Sums of squares for the ladder with Ising legs and Heisenberg rungs in a field

Each cell n ∈ ℤ has two spins ½, with Pauli matrices (Xₙ, Yₙ, Zₙ) and (X′ₙ, Y′ₙ, Z′ₙ), and

H = Σₙ [XₙXₙ₊₁ + X′ₙX′ₙ₊₁ − 0.5 (XₙX′ₙ + YₙY′ₙ + ZₙZ′ₙ) − Zₙ − Z′ₙ].

Bound the ground-state energy per cell, e, by writing H as a constant plus squares.

Bounds are rounded outwards (lower ones down, upper ones up). Gaps come from the printed numbers.

Term by term, e ≥ −5.5. Anticommuting terms do better: (−0.5X₁X′₁ − Z₁)² = 1.25, (X′₁X′₂ − 0.5Y₁Y′₁ − Z′₁)² = 2.25 and (X₁X₂ − 0.5Z₁Z′₁)² = 1.25, so e ≥ −√1.25 − 1.5 − √1.25 ≥ −3.737.

A square A†A has a nonnegative mean, and a Pauli string's lies in [−1, 1]. Write ≃ for equality once summed over translates.
A = 12X₁ + 8iY₁ + 7X₂ + 2X′₂ has A†A = 261 − 192Z₁ + 28X₂X′₂ + 168X₁X₂ + 48X₁X′₂ ≃ 261 − 192Z₁ + 28X₁X′₁ + 168X₁X₂ + 48X₁X′₂.
B = 10 − 5Z′₁ − 3X₁X′₁ − 2Y₁Y′₁ − 2Z₁Z′₁ + 5X′₁X′₂ has B†B = 167 + 20Z₁ − 100Z′₁ − 68X₁X′₁ − 52Y₁Y′₁ − 52Z₁Z′₁ + 100X′₁X′₂ − 30X₁X′₂.
The summand of H is then ≃ 0.00595 A†A + 0.00962 B†B − 3.15949 − 0.05 Z₁ − 0.038 Z′₁ − 0.01244 X₁X′₁ + 0.00024 Y₁Y′₁ + 0.00024 Z₁Z′₁ + 0.0004 X₁X₂ + 0.038 X′₁X′₂ + 0.003 X₁X′₂, so e ≥ −3.30181, after subtracting the sizes of the leftover strings.

A better choice:
C = Z₂ + 12iX′₁Y₂ − 6Y′₁Y₂ + 11iY₂X′₂ − 5Y₂Y′₂ has C†C = 327 − 144Z′₁ − 110Z′₂ + 24X′₁X₂ + 22X₂X′₂ + 264X′₁X′₂ + 60Y′₁Y′₂ ≃ 327 − 254Z′₁ + 22X₁X′₁ + 24X′₁X₂ + 264X′₁X′₂ + 60Y′₁Y′₂.
D = 4 − 8Z₂ − Y′₁Y₂ − 8iX₁Y₂ + 4Y₁Y₂ has D†D = 161 − 64Z₁ − 64Z₂ − 8Y₁Y′₁ − 8Y′₁Y₂ + 128X₁X₂ + 32Y₁Y₂ ≃ 161 − 128Z₁ − 8Y₁Y′₁ − 8Y′₁Y₂ + 128X₁X₂ + 32Y₁Y₂.
E = 5 − Z₂ + 4Y′₁Y₂ − 4X₂X′₂ + 4iY₂X′₂ − 9Y₂Y′₂ − 5Z₂Z′₂ has E†E = 180 + 22Z₂ − 62Z′₂ + 40Y′₁Y₂ − 138X₂X′₂ − 130Y₂Y′₂ − 122Z₂Z′₂ − 72Y′₁Y′₂ ≃ 180 + 22Z₁ − 62Z′₁ − 138X₁X′₁ − 130Y₁Y′₁ − 122Z₁Z′₁ + 40Y′₁Y₂ − 72Y′₁Y′₂.
F = 12 − 7Z₂ − Y′₁Y₂ − 3X₂X′₂ − Y₂Y′₂ − 2Z₂Z′₂ − 3Y₁Y₂ + 6X₂X₃ has F†F = 253 − 168Z₂ + 28Z′₂ + 6Y₁Y′₁ − 24Y′₁Y₂ − 76X₂X′₂ − 36Y₂Y′₂ − 54Z₂Z′₂ − 36X′₂X₃ − 72Y₁Y₂ + 2Y′₁Y′₂ + 144X₂X₃ + 6Y₁Y′₂ ≃ 253 − 168Z₁ + 28Z′₁ − 76X₁X′₁ − 30Y₁Y′₁ − 54Z₁Z′₁ − 36X′₁X₂ − 24Y′₁Y₂ + 144X₁X₂ − 72Y₁Y₂ + 2Y′₁Y′₂ + 6Y₁Y′₂.
The summand of H is then ≃ 0.00348 C†C + 0.00521 D†D + 0.0029 E†E + 0.00231 F†F − 3.0832 − 0.00884 Z₁ − 0.00096 Z′₁ − 0.0008 X₁X′₁ − 0.01202 Y₁Y′₁ − 0.02146 Z₁Z′₁ − 0.00036 X′₁X₂ − 0.01888 Y′₁Y₂ + 0.00048 X₁X₂ − 0.0004 Y₁Y₂ + 0.08128 X′₁X′₂ − 0.00462 Y′₁Y′₂ − 0.01386 Y₁Y′₂, so e ≥ −3.24716, after subtracting the sizes of the leftover strings.

Matrix-product states of bond dimension χ give e ≤ −3.011 (χ = 2) and −3.025 (χ = 4 to 32). From its unrounded means, the best has ⟨C†C⟩ = 3.0, ⟨D†D⟩ = 2.03, ⟨E†E⟩ = 20.3 and ⟨F†F⟩ = 21.5. With their weights these contribute 0.010 + 0.011 + 0.059 + 0.050 = 0.130 to its excess of about 0.222 over −3.24716, and the leftover strings the rest. The best product state found has −3.0000, which puts the correlation energy at about 0.0250. Gaps to −3.025 below are fractions of that.

A semidefinite program finds the best squares built from all strings, of limited length, in a window of sites (ordered 1, 1′, 2, …), with leftover terms of H bounded by their size:

most factors | most sites spanned | window | strings | e ≥ | gap | time
1 | 1 | 4 | 13 | −3.594 | 23× | 0.01 s
1 | 1 | 12 | 37 | −3.551 | 21× | 0.02 s
2 | 2 | 4 | 40 | −3.207 | 728% | 0.02 s
2 | 2 | 10 | 112 | −3.072 | 188% | 0.1 s
2 | 3 | 6 | 100 | −3.076 | 204% | 0.1 s
3 | 3 | 4 | 112 | −3.207 | 728% | 0.06 s
3 | 3 | 6 | 208 | −3.076 | 204% | 0.5 s
2 | 3 | 10 | 184 | −3.044 | 76% | 0.9 s
3 | 4 | 6 | 397 | −3.076 | 204% | 2 s

So −3.044 ≤ e ≤ −3.025. The lower bound comes from the row (2, 3, 10), by a separate certificate that is not printed. The row (2, 2, 10) falls from −3.072 to −3.089 when the squares may not use Yₙ anywhere, −3.089 without Y′ₙ, −3.084 without X′ₙ, −3.084 without Xₙ, −3.077 without YₙZ′ₙ, −3.077 without ZₙY′ₙ, −3.074 without ZₙX′ₙ and −3.074 without XₙZ′ₙ. Other strings, which it uses no more than these, were not tested.

uncertified mean | best row's optimum | trial state
XₙXₙ₊₁ | −0.686 | −0.711
X′ₙX′ₙ₊₁ | −0.686 | −0.711
XₙX′ₙ | 0.629 | 0.671
YₙY′ₙ | −0.018 | −0.001
ZₙZ′ₙ | 0.368 | 0.316
Zₙ | 0.591 | 0.556
Z′ₙ | 0.591 | 0.556
X′ₙXₙ₊₁ | −0.636 | −0.675
Y′ₙYₙ₊₁ | 0.047 | 0.023